Energy bounds for the spin-½ XXZ chain with bonds from the substitution A → AB, B → BABB

An infinite chain has spins Sₙ of length ½ (ħ = 1). A bond of type A adds −2 (SˣₙSˣₙ₊₁ + SʸₙSʸₙ₊₁) − 4 SᶻₙSᶻₙ₊₁ to H, and one of type B adds SˣₙSˣₙ₊₁ + SʸₙSʸₙ₊₁ + 2 SᶻₙSᶻₙ₊₁. The letters are those of the infinite word that A → AB, B → BABB generates. Bound the ground-state energy per site, e.

Bounds are rounded outwards (lower ones down, upper ones up). Gaps come from the printed bounds.

The word begins ABBABBBABBABBABBBABBBABB. The letter counts transform by [[1, 1], [1, 3]], with leading eigenvalue 2 + √2, so A and B have frequencies (2 − √2)/2 and √2/2. Counting longer words in the substituted ones gives theirs likewise. Share each term equally among the windows of three spins that hold it. H is the sum of the windows' operators, so e is at least the mean of their lowest levels.

bonds | frequency | operator | lowest level
AB | (2 − √2)/2 | −(Sˣ₁Sˣ₂ + Sʸ₁Sʸ₂) − 2 Sᶻ₁Sᶻ₂ + 0.5 (Sˣ₂Sˣ₃ + Sʸ₂Sʸ₃) + Sᶻ₂Sᶻ₃ | (1 − √57)/8 ≈ −0.81873
BA | (2 − √2)/2 | 0.5 (Sˣ₁Sˣ₂ + Sʸ₁Sʸ₂) + Sᶻ₁Sᶻ₂ − (Sˣ₂Sˣ₃ + Sʸ₂Sʸ₃) − 2 Sᶻ₂Sᶻ₃ | (1 − √57)/8 ≈ −0.81873
BB | −1 + √2 | 0.5 (Sˣ₁Sˣ₂ + Sʸ₁Sʸ₂) + Sᶻ₁Sᶻ₂ + 0.5 (Sˣ₂Sˣ₃ + Sʸ₂Sʸ₃) + Sᶻ₂Sᶻ₃ | −(1 + √3)/4 ≈ −0.68301

So e ≥ −0.7626.

On four spins equal shares give −0.7724. Shares may depend on the word, if they still add up along the chain. These optimized and rounded ones do better:

bonds | frequency | operator | lowest level
ABB | (2 − √2)/2 | −(Sˣ₁Sˣ₂ + Sʸ₁Sʸ₂) − 2 Sᶻ₁Sᶻ₂ + 0.5 (Sˣ₂Sˣ₃ + Sʸ₂Sʸ₃) + 2 Sᶻ₂Sᶻ₃ + 0.5 (Sˣ₃Sˣ₄ + Sʸ₃Sʸ₄) | −1.1184
BAB | (2 − √2)/2 | 0 | 0
BBA | (2 − √2)/2 | 0.5 (Sˣ₁Sˣ₂ + Sʸ₁Sʸ₂) + 0.5 (Sˣ₂Sˣ₃ + Sʸ₂Sʸ₃) + 2 Sᶻ₂Sᶻ₃ − (Sˣ₃Sˣ₄ + Sʸ₃Sʸ₄) − 2 Sᶻ₃Sᶻ₄ | −1.1184
BBB | (−4 + 3√2)/2 | 0.5 (Sˣ₁Sˣ₂ + Sʸ₁Sʸ₂) + 2 Sᶻ₂Sᶻ₃ + 0.5 (Sˣ₃Sˣ₄ + Sʸ₃Sʸ₄) | −√2/2 ≈ −0.7071

So e ≥ −0.7410.

On five spins equal shares give −0.7411. These optimized and rounded ones do better:

bonds | frequency | operator | lowest level
ABBA | 3 − 2√2 | −0.45 (Sˣ₁Sˣ₂ + Sʸ₁Sʸ₂) − 0.35 Sᶻ₁Sᶻ₂ + 0.25 (Sˣ₂Sˣ₃ + Sʸ₂Sʸ₃) + 1.1 Sᶻ₂Sᶻ₃ + 0.25 (Sˣ₃Sˣ₄ + Sʸ₃Sʸ₄) + 1.1 Sᶻ₃Sᶻ₄ − 0.45 (Sˣ₄Sˣ₅ + Sʸ₄Sʸ₅) − 0.35 Sᶻ₄Sᶻ₅ | −0.7678
ABBB | (−4 + 3√2)/2 | −0.45 (Sˣ₁Sˣ₂ + Sʸ₁Sʸ₂) − 0.35 Sᶻ₁Sᶻ₂ + 0.25 (Sˣ₂Sˣ₃ + Sʸ₂Sʸ₃) + 1.45 Sᶻ₂Sᶻ₃ + 0.4 (Sˣ₃Sˣ₄ + Sʸ₃Sʸ₄) + 0.45 Sᶻ₃Sᶻ₄ + 0.1 (Sˣ₄Sˣ₅ + Sʸ₄Sʸ₅) + 0.2 Sᶻ₄Sᶻ₅ | −0.7094
BABB | (2 − √2)/2 | 0.25 (Sˣ₁Sˣ₂ + Sʸ₁Sʸ₂) − 0.05 Sᶻ₁Sᶻ₂ − 0.55 (Sˣ₂Sˣ₃ + Sʸ₂Sʸ₃) − 1.65 Sᶻ₂Sᶻ₃ + 0.4 (Sˣ₃Sˣ₄ + Sʸ₃Sʸ₄) + 0.4 Sᶻ₃Sᶻ₄ + 0.1 (Sˣ₄Sˣ₅ + Sʸ₄Sʸ₅) + 0.55 Sᶻ₄Sᶻ₅ | −0.7120
BBAB | (2 − √2)/2 | 0.1 (Sˣ₁Sˣ₂ + Sʸ₁Sʸ₂) + 0.55 Sᶻ₁Sᶻ₂ + 0.4 (Sˣ₂Sˣ₃ + Sʸ₂Sʸ₃) + 0.4 Sᶻ₂Sᶻ₃ − 0.55 (Sˣ₃Sˣ₄ + Sʸ₃Sʸ₄) − 1.65 Sᶻ₃Sᶻ₄ + 0.25 (Sˣ₄Sˣ₅ + Sʸ₄Sʸ₅) − 0.05 Sᶻ₄Sᶻ₅ | −0.7120
BBBA | (−4 + 3√2)/2 | 0.1 (Sˣ₁Sˣ₂ + Sʸ₁Sʸ₂) + 0.2 Sᶻ₁Sᶻ₂ + 0.4 (Sˣ₂Sˣ₃ + Sʸ₂Sʸ₃) + 0.45 Sᶻ₂Sᶻ₃ + 0.25 (Sˣ₃Sˣ₄ + Sʸ₃Sʸ₄) + 1.45 Sᶻ₃Sᶻ₄ − 0.45 (Sˣ₄Sˣ₅ + Sʸ₄Sʸ₅) − 0.35 Sᶻ₄Sᶻ₅ | −0.7094

So e ≥ −0.7210.

From above, cut the chain into blocks in symmetrized ground states, so that cut bonds average to zero. For example, open blocks have ground energies −1.000 for A, −1.000 for B, −2.278 for ABB, −2.449 for BAB and −2.186 for BBB. Optimized cuts give e ≤ −0.49999 for blocks of up to 2 spins, −0.593 for 4, −0.625 for 6, −0.646 for 8, −0.661 for 10, −0.667 for 12 and −0.674 for 14. With up to six, the main blocks are BABBA (51% of the spins) and BAB (48%). After 5 substitutions A and B become blocks of 232 and 560 spins that tile the chain with the frequencies of A and B. On them, matrix-product states of bond dimension 16 have energies of at most −164.52 and −397.85, so the mean energy over the mean length gives e ≤ −0.7102.

In the optimized lower bounds below, each window may pass to the next any operator on their common spins, which can beat the shares printed above. A gap is the distance to −0.7102, as a fraction of |e| ≈ 0.7102.

spins | words | equal shares | gap | optimized | gap | time
3 | 3 | −0.7626 | 7.4% | −0.7626 | 7.4% | 0.1 s
4 | 4 | −0.7724 | 8.8% | −0.740 | 4.2% | 0.3 s
5 | 5 | −0.7411 | 4.4% | −0.7187 | 1.2% | 0.5 s
6 | 6 | −0.741 | 4.3% | −0.7165 | 0.89% | 1 s
7 | 7 | −0.732 | 3.1% | −0.7137 | 0.49% | 9 s

Hence −0.7137 ≤ e ≤ −0.7102. The lower bound comes from the optimized windows of seven spins in this table, by a separate certificate that is not printed.